Extinction rate of an epidemic with a latent stage

Each site of an infinite chain is empty (0) or holds a particle (exposed, E, or infectious, I). Strings of adjacent sites change as follows:
I → 0 at rate 1
E → I at rate 2
I0 → IE and 0I → EI at rate 0.25 each
Bound the gap α above the empty state: the supremum of the rates at which the mean particle number decays exponentially from every finite start.

Bounds are rounded outwards (lower ones down, upper ones up). Percentages come from the printed bounds.

Let [w] count the occurrences of a pattern w, with * for any site, and let a prime denote the expected rate of change. Empty sites can be eliminated, as in [E0] = [E] − [EE] − [EI]. Then
[E]′ = −2[E] + 0.5[I] − 0.25[EI] − 0.25[IE] − 0.5[II]
[I]′ = 2[E] − [I]
[EE]′ = −4[EE] + 0.25[E*I] − 0.25[EEI] − 0.25[EII] + 0.25[I*E] − 0.25[IEE] − 0.25[IIE]
[EI]′ = 0.25[I] + 2[EE] − 3.25[EI] − 0.25[II] + 0.25[I*I] − 0.25[IEI] − 0.25[III]
[IE]′ = 0.25[I] + 2[EE] − 3.25[IE] − 0.25[II] + 0.25[I*I] − 0.25[IEI] − 0.25[III]
[II]′ = 2[EI] + 2[IE] − 2[II]

Lower bounds. These equations need not close. It is enough to find a combination F, at least a multiple of the particle number, with F′ ≤ −γF in every finite configuration; then α ≥ γ.
- F = 5[E] + 4[I] has F′ = −2[E] − 1.5[I] − 1.25[EI] − 1.25[IE] − 2.5[II]. On the configurations E, I, EE, EI, IE, II, −F′/F is 0.40, 0.38, 0.40, 0.53, 0.53, 0.69. In general −F′ − 0.37F = 0.15[E] + 0.02[I] + 1.25[EI] + 1.25[IE] + 2.5[II] ≥ 0, so α ≥ 0.37.
- F = 4[E] + 3[I] − [EE] − [EI] − [IE] − [II] = 3[E] + 2[I] + [0E] + [0I] has F′ = −2[E] − 1.5[I] + 0.25[EI] + 0.25[IE] + 0.5[II] − 0.25[E*I] + 0.25[EEI] + 0.25[EII] − 0.25[I*E] − 0.5[I*I] + 0.25[IEE] + 0.5[IEI] + 0.25[IIE] + 0.5[III]. On the configurations E, I, EE, EI, IE, II, −F′/F is 0.50, 0.50, 0.57, 0.54, 0.54, 0.50. In general −F′ − 0.5F = 0.5[EE] + 0.25[EI] + 0.25[IE] + 0.25[E0I] + 0.25[I0E] + 0.5[I0I] ≥ 0, so α ≥ 0.5.

Upper bounds. Ending the process once its particles span more than 2 sites only speeds the decay. The shapes E, I, EE, EI, IE, II then have the generator G = [[−2,2,0,0,0,0], [0,−1.5,0,0.25,0.25,0], [0,0,−4,2,2,0], [1,0,0,−3.25,0,2], [1,0,0,0,−3.25,2], [0,2,0,0,0,−2.5]]. The vector f = (19, 12, 22, 18, 18, 13) has −Gf = (14, 9, 16, 13.5, 13.5, 8.5) ≤ 0.750f, so α ≤ 0.750. Widths 1, 2, 3, 5, 7 with f optimized give 1.50, 0.736, 0.588, 0.5251, 0.5173 (the last in 2 s).

An F with F′ ≥ −γF likewise gives α ≤ γ. Linear programs over the patterns up to each length, verified in integers, give:
length | α ≥ | α ≤ | seconds
1 | 0.381 | 1.00 | 0.2
2 | 0.5100 | 0.606 | 0.2
3 | 0.5154 | 0.544 | 0.2
4 | 0.5160 | 0.5254 | 0.6
5 | 0.5160 | 0.5193 | 9

So 0.5160 ≤ α ≤ 0.5173, a width of 0.25% of the upper bound. Counts of single sites reach 74% of the upper bound.